Ising model on the fcc lattice, with J₁, J₂, J₃, W and h

The infinite fcc lattice consists of the integer points (x, y, z) with x + y + z even, with metric R² = x² + y² + z². Each site has a spin σ = ±1, and H = Σ J σᵢσⱼ + Σ W σᵢσⱼσₖ − Σ h σᵢ, counting each pair once, with couplings labelled by symmetry class. W acts on every image of the right triangle (0,0,0), (2,0,0), (1,1,0) (12 per site).

class | R² | example | pairs per site
1 | 2 | (0,0,0) to (1,1,0) | 6
2 | 4 | (0,0,0) to (2,0,0) | 3
3 | 6 | (0,0,0) to (2,1,1) | 12

Bound the ground-state energy per site, E₀, for (J₁, J₂, J₃, W, h) = (4, −1, 1, −1, 18), (5, 1, −2, −1, 2), (4, −3, −1, 2, 36), (4, −1, 2, 1, 102) and (5, −1, 5, −2, 23).

With spatial averages M = ⟨σ⟩, C = ⟨σᵢσⱼ⟩ and T = ⟨σᵢσⱼσₖ⟩, the energy per site is E = 6J₁C₁ + 3J₂C₂ + 12J₃C₃ + 12WT − hM. An inequality that holds in every state of a small cluster can be averaged over all the cluster's symmetry images. That makes it a linear constraint on these moments in any configuration, periodic or not. Below, a, b, c, … are the values on a cluster's sites, in order, and brackets give the classes of their pairs. Each step adds a constraint that the last optimum violates, and minimizes E again. The steps were picked from a wider search, with the final certificate known.

For (4, −1, 1, −1, 18), E = −18M + 24C₁ − 3C₂ + 12C₃ − 12T. Term by term, E ≥ −69 at the moments (M, C₁, C₂, C₃, T) = (1, −1, 1, −1, 1).
On the pair a (0,0,0), b (2,1,1) [in class 3], L₁ = ⟨(1−a)(1−b)⟩ = 1 − 2M + C₃ ≥ 0. It was −2 at the last optimum; now linear programming gives E ≥ −51 at (0, −1, 1, −1, 1).
On the equilateral triangle a (0,0,0), b (1,1,0), c (1,0,1) [all pairs in class 1], ⟨(a+b+c)²⟩ = 3 + 6C₁ ≥ 1, as the sum is odd, so L₂ = 1 + 3C₁ ≥ 0. It was −2; now E ≥ −35 at (0, −1/3, 1, −1, 1).
On (1,2,−1), (0,0,0), (2,1,1) [all pairs in class 3], (a+b+c)² ≥ 1 gives L₃ = 1 + 3C₃ ≥ 0. It was −2; now E ≥ −33 at (1/3, −1/3, 1, −1/3, 1).
On (0,0,0), (2,0,0), (1,1,0) [ac, bc in class 1; ab in 2; abc in T], L₄ = ⟨(1−a)(1−b)(1−c)⟩ = 1 − 3M + 2C₁ + C₂ − T ≥ 0. It was −2/3; now E ≥ −29 at (1/9, −1/3, 1, −1/3, 1).
On (0,0,0), (2,0,0), (1,1,0) [ab in class 2; abc in T], ⟨(1−a)(1+b)(1+c) + (1+a)(1−b)(1+c)⟩ = 2 + 2M − 2C₂ − 2T, so L₅ = 1 + M − C₂ − T ≥ 0. It was −8/9; now E ≥ −25 at (1/3, −1/3, 1, −1/3, 1/3).
On the tetrahedron a (0,−1,−1), b (2,0,0), c (1,1,0), d (1,0,1) [bc, bd, cd in 1; ab, ac, ad in 3], ⟨(a+b+c+d−1)²⟩ = 5 − 8M + 6C₁ + 6C₃ ≥ 1, so L₆ = 2 − 4M + 3C₁ + 3C₃ ≥ 0. It was −4/3; now E ≥ −21 at (0, −1/3, 1/3, −1/3, 2/3).
On the square a (1,−1,0), b (0,0,0), c (2,0,0), d (1,1,0), add these lines, whose means follow the arrows:
  −(a + b + c + d) → −4M
  2(ab + ac + bd + cd) → 8C₁
  2(ad + bc) → 4C₂
  −3(abc + abd + acd + bcd) → −12T
Over 2⁴ states the least sum is −4, so L₇ = 1 − M + 2C₁ + C₂ − 3T ≥ 0. It was −4/3; now E ≥ −59/3 at (1/3, −1/3, 1, 1/9, 1/3).
On the regular tetrahedron a (0,0,0), b (1,1,0), c (1,0,1), d (0,1,1) [all pairs in class 1], ⟨(a+b+c+d−1)²⟩ = 5 − 8M + 12C₁ ≥ 1, so L₈ = 1 − 2M + 3C₁ ≥ 0. It was −2/3; now E ≥ −18 at (1/2, 0, 1, 0, 1/2).
The certificate is E + 18 = (21/4)L₅ + 4L₆ + (9/4)L₇ + (5/2)L₈, in which no term is negative. From above, a search of periodic cells suggests σ = −1 only at (0,0,0), with periods (2,0,0), (0,2,0), (0,0,2) (4-site cell, L1₂ order). Per cell 12 of 24, 0 of 12 and 24 of 48 pairs are antiparallel, which matches the optimum, so E₀ = −18.
Relative to the ordering energy (a uniformly random configuration’s energy minus this one’s), 18, the gap went 283%, 183%, 94%, 83%, 61%, 39%, 17%, 9.3%, 0, and dropping one constraint reopens it to 13% (L₅), 15% (L₆), 17% (L₇) or 9.3% (L₈). The simpler choice of σ = −1 only where y ≡ 0 mod 2 (2-site cell, L1₀ order) has moments (0, −1/3, 1, −1/3, 0), so the certificate's nonzero term is L₇ = 4/3, and it lies (9/4)·(4/3) = 3 above the lower bound.

For (5, 1, −2, −1, 2), E = −2M + 30C₁ + 3C₂ − 24C₃ − 12T. With L₁ to L₈, E ≥ −37 at (−1, −1/3, −1/3, 1, 1/3).
On (2,0,0), (1,1,0), (0,−1,1) [ab in 1; ac, bc in 3], (a+b−c)² ≥ 1 gives L₉ = 1 + C₁ − 2C₃ ≥ 0. It was −4/3; now E ≥ −21 at (−1, −1/3, −1/3, 1/3, 1/3).
On a (0,0,0), b (1,1,0), c (2,1,1), d (1,2,1), e (0,0,2) [ab, bc, bd, cd in 1; ae in 2; ac, ad, be, ce, de in 3], ⟨(b+c+d−a−e)²⟩ = 5 + 4C₁ + 2C₂ − 10C₃ ≥ 1, so L₁₀ = 2 + 2C₁ + C₂ − 5C₃ ≥ 0. It was −2/3; now E ≥ −61/3 at (−1/3, −1/3, 1/3, 1/3, 1/3).
On the regular octahedron a (1,0,−1), b (1,−1,0), c (0,0,0), d (2,0,0), e (1,1,0), f (1,0,1), add:
  2(ab + ac + ad + ae + bc + bd + bf + ce + cf + de + df + ef) → 24C₁
  2(af + be + cd) → 6C₂
  −(abe + abf + acd + acf + adf + aef + bcd + bce + bde + bef + cde + cdf) → −12T
Over 2⁶ states the least sum is −6, so L₁₁ = 1 + 4C₁ + C₂ − 2T ≥ 0. It was −2/3; now E ≥ −19 at (1/8, −1/4, 3/4, 3/8, 3/8).
On a (1,−1,0), b (0,0,0), c (2,0,0), d (1,1,0), e (0,1,1), add:
  −(a + b + c + d) → −4M
  2(ac + bd + be + de) → 8C₁
  −2(ae + ce) → −4C₃
  −(abc + abd + acd + bcd) → −4T
Over 2⁵ states the least sum is −4, so L₁₂ = 1 − M + 2C₁ − C₃ − T ≥ 0. It was −3/8; now E ≥ −127/7 at (−1/7, −1/7, 3/7, 3/7, 3/7).
On a (1,0,−1), b (0,0,0), c (−1,1,0), d (1,1,0), e (0,2,0), f (1,0,1), add:
  3(b + d) − (c + e) → 4M
  4(ab + ad + bf + df) + 2(bd + ce) → 20C₁
  −6(be + cd) → −12C₂
  −4(ac + ae + cf + ef) → −16C₃
  −(bcd + bce + bde + cde) − 4(abf + adf) → −12T
Over 2⁶ states the least sum is −16, so L₁₃ = 4 + M + 5C₁ − 3C₂ − 4C₃ − 3T ≥ 0. It was −8/7; now E ≥ −17 at (0, −1/3, 1/3, 1/3, 0).
The certificate is E + 17 = L₉ + 3L₁₀ + 3L₁₁ + 3L₁₂ + L₁₃. Take σ = −1 only where 2x + z ≡ 0, 1 mod 4 (4-site cell, chalcopyrite-like order). Per cell 16 of 24, 4 of 12 and 16 of 48 pairs are antiparallel, which matches the optimum, so E₀ = −17.
Relative to the ordering energy, 17, the gap went 118%, 24%, 20%, 12%, 6.7%, 0, and dropping one constraint reopens it to 4.0% (L₁₀), 11% (L₁₁), 3.6% (L₁₂) or 6.7% (L₁₃). Dropping just L₉ costs nothing. As T = (35/8)L₉ − (11/8)L₁₀ + (1/4)L₁₁ − (3/8)L₁₂ − (3/8)L₁₃, any configuration within ε of E₀ has −(11/24)ε ≤ T ≤ (35/8)ε.

For (4, −3, −1, 2, 36), E = −36M + 24C₁ − 9C₂ − 12C₃ + 24T. With L₁ to L₁₃, E ≥ −321/5 at (4/5, 1/5, 1, 3/5, −1).
On (0,0,0), (1,1,0) [in class 1], L₁₄ = ⟨(1−a)(1−b)⟩ = 1 − 2M + C₁ ≥ 0. It was −2/5; now E ≥ −57 at (1, 1, 1, 1, −1).
On the sites of L₅, ⟨(1−a)(1+b)(1−c) + (1+a)(1−b)(1−c)⟩ = 2 − 2M − 2C₂ + 2T, so L₁₅ = 1 − M − C₂ + T ≥ 0. It was −2; now E ≥ −411/10 at (1/2, 0, −1/2, 3/10, −1).
On the sites of L₁₁, add:
  −6(a + b + c + d + e + f) → −36M
  2(ab + ac + ad + ae + bc + bd + bf + ce + cf + de + df + ef) → 24C₁
  −4(af + be + cd) → −12C₂
  3(abe + abf + acd + acf + adf + aef + bcd + bce + bde + bef + cde + cdf) → 36T
Over 2⁶ states the least sum is −20, so L₁₆ = 5 − 9M + 6C₁ − 3C₂ + 9T ≥ 0. It was −7; now E ≥ −79/3 at (5/9, 1/9, 5/9, 5/9, 1/9).
On the sites of L₆, ⟨(b+c+d−a−1)²⟩ = 5 − 4M + 6C₁ − 6C₃ ≥ 1, so L₁₇ = 2 − 2M + 3C₁ − 3C₃ ≥ 0. It was −4/9; now E ≥ −183/7 at (5/7, 3/7, 5/21, 13/21, −1/21).
On (0,0,0), (2,0,0) [in class 2], L₁₈ = ⟨(1−a)(1−b)⟩ = 1 − 2M + C₂ ≥ 0. It was −4/21; now E ≥ −437/17 at (11/17, 19/51, 5/17, 31/51, −1/17).
On the sites of L₄, L₁₉ = ⟨(1−a)(1−b)(1+c)⟩ = 1 − M − 2C₁ + C₂ + T ≥ 0. It was −8/51; now E ≥ −77/3 at (2/3, 1/3, 1/3, 5/9, 0).
The certificate is E + 77/3 = 2L₁₄ + 4L₁₅ + (25/12)L₁₆ + 4L₁₇ + (5/4)L₁₉. Take σ = −1 only where 3x + 5y − z ≡ 0 mod 12 (6-site cell). Per cell 12 of 36, 6 of 18 and 16 of 72 pairs are antiparallel, which matches the optimum, so E₀ = −77/3.
Relative to the ordering energy, 77/3, the gap went 150%, 122%, 60%, 2.6%, 1.9%, 0.15%, 0, and dropping one constraint reopens it to 10% (L₁₅), 46% (L₁₆), 2.6% (L₁₇) or 0.15% (L₁₉). Dropping just L₁₄ costs nothing. For general couplings the multipliers are (8J₃ − 12W + h)/2 on L₁₄, (h − 12J₁ − 12J₂ − 16J₃ − 12W)/4 on L₁₅, (12J₁ + 6J₂ + 16J₃ + 36W − h)/24 on L₁₆, −4J₃ on L₁₇ and (6J₂ + 12W + h − 12J₁ − 16J₃)/8 on L₁₉. Varying J₂ alone, the proof holds for −14/3 ≤ J₂ ≤ −5/3. Below −14/3 the structure is beaten by σ = −1 only where 2x + z ≡ 0 mod 4 (4-site cell, D0₂₂ order), with moments (1/2, 0, 2/3, 1/3, 1/6).

For (4, −1, 2, 1, 102), E = −102M + 24C₁ − 3C₂ + 24C₃ + 12T. With L₁ to L₁₉, E ≥ −53 at (2/3, 1/3, 1/3, 1/3, 0).
On a (1,0,−1), b (1,−1,0), c (0,0,0), d (2,0,0), e (1,1,0), f (0,−1,1), g (1,0,1), k (0,1,1) [ab, ac, ad, ae, bc, bd, bf, bg, ce, cf, cg, ck, de, dg, eg, ek, fg, gk in 1; ag, be, cd, fk in 2; af, ak, bk, df, dk, ef in 3], ⟨(a+b+c+d+e+f+g+k−5)²⟩ = 33 − 80M + 36C₁ + 8C₂ + 12C₃ ≥ 1, so L₂₀ = 8 − 20M + 9C₁ + 2C₂ + 3C₃ ≥ 0. It was −2/3; now E ≥ −51 at (3/4, 1/2, 1/2, 1/2, 1/4).
The certificate is E + 51 = 15L₁ + (21/2)L₁₅ + (3/2)L₁₉ + 3L₂₀. Take σ = −1 only at (0,0,0), with periods (2,2,0), (2,0,2), (0,2,2) (8-site cell). Per cell 12 of 48, 6 of 24 and 24 of 96 pairs are antiparallel, which matches the optimum, so E₀ = −51.
Relative to the ordering energy, 51, the gap went 3.9%, 0, and dropping one constraint reopens it to 33% (L₁), 5.9% (L₁₅), 0.56% (L₁₉) or 3.9% (L₂₀). The simpler choice of σ = −1 only at (0,0,0), with periods (2,0,0), (0,2,0), (0,0,2) (4-site cell, L1₂ order) has moments (1/2, 0, 1, 0, 1/2), so the certificate's nonzero term is L₁₉ = 2, and it lies (3/2)·2 = 3 above the lower bound.

For (5, −1, 5, −2, 23), E = −23M + 30C₁ − 3C₂ + 60C₃ − 24T. With L₁ to L₂₀, E ≥ −40 at (1/3, 1/9, 7/9, −1/3, 5/9).
On a (1,0,−1), b (1,−1,0), c (0,0,0), d (2,0,0), e (1,1,0), f (1,0,1), g (0,1,1), add:
  2(a + b + c + d + e + f) − 4g → 8M
  6(ab + ad + bd) + 2(ce + cf + ef) − 2(ac + ae + bc + bf + de + df) − 6(cg + eg + fg) → −6C₁
  −6(af + be + cd) → −18C₂
  10(ag + bg + dg) → 30C₃
  −(acf + aef + bce + bef + cde + cdf) − 3(abe + abf + acd + adf + bcd + bde) → −24T
Over 2⁷ states the least sum is −26, so L₂₁ = 13 + 4M − 3C₁ − 9C₂ + 15C₃ − 12T ≥ 0. It was −14/3; now E ≥ −3028/79 at (7/79, −17/79, 43/79, −1/3, 27/79).
On a (2,0,0), b (1,1,0), c (0,2,0), d (1,0,1), e (0,1,1), f (2,1,1), g (1,2,1), k (0,0,2), l (1,1,2), add:
  −2(b + d + e) − 4(a + c + f + g + k + l) → −30M
  4(fg + fl + gl) + 3(bf + bg + df + dl + eg + el) + 2(bd + be + de) → 36C₁
  4(ae + ag + al + bk + cd + cf + cl + fk + gk) → 36C₃
  −(bdg + bdl + bef + bel + def + deg) − 2(bfl + bgl + dfg + dgl + efg + efl) → −18T
Over 2⁹ states the least sum is −24, so L₂₂ = 4 − 5M + 6C₁ + 6C₃ − 3T ≥ 0. It was −60/79; now E ≥ −382/11 at (−1/33, −17/99, 43/99, −1/3, 37/99).
On a (1,−1,0), b (0,0,0), c (2,0,0), d (1,1,0), e (1,0,1), add:
  2e + a + b + c + d → 6M
  ae + be + ce + de → 4C₁
  −(ad + bc) → −2C₂
  −2(abc + abd + acd + bcd) − 3(ade + bce) → −14T
Over 2⁵ states the least sum is −6, so L₂₃ = 3 + 3M + 2C₁ − C₂ − 7T ≥ 0. It was −16/33; now E ≥ −104/3 at (1/9, −1/27, 11/27, −1/3, 11/27).
The certificate is E + 104/3 = (49/6)L₃ + (9/8)L₇ + (4/9)L₂₁ + (173/36)L₂₂ + (1/8)L₂₃. Take σ = −1 only at (0,0,0), (0,2,0), (1,0,1), (1,2,1), with periods (2,0,0), (1,3,0), (1,0,3) (9-site cell). Per cell 28 of 54, 8 of 27 and 72 of 108 pairs are antiparallel, which matches the optimum, so E₀ = −104/3.
Relative to the ordering energy, 104/3, the gap went 15%, 11%, 0.17%, 0, and dropping one constraint reopens it to 47% (L₃), 1.9% (L₇), 5.0% (L₂₁), 9.8% (L₂₂) or 0.17% (L₂₃). The simpler choice of σ = −1 only where y ≡ 0 mod 2 (2-site cell, L1₀ order) has moments (0, −1/3, 1, −1/3, 0), so the certificate's nonzero terms are L₇ = 4/3 and L₂₃ = 4/3, and it lies (9/8)·(4/3) + (1/8)·(4/3) = 5/3 above the lower bound.

The searches whose results were kept took 3 s.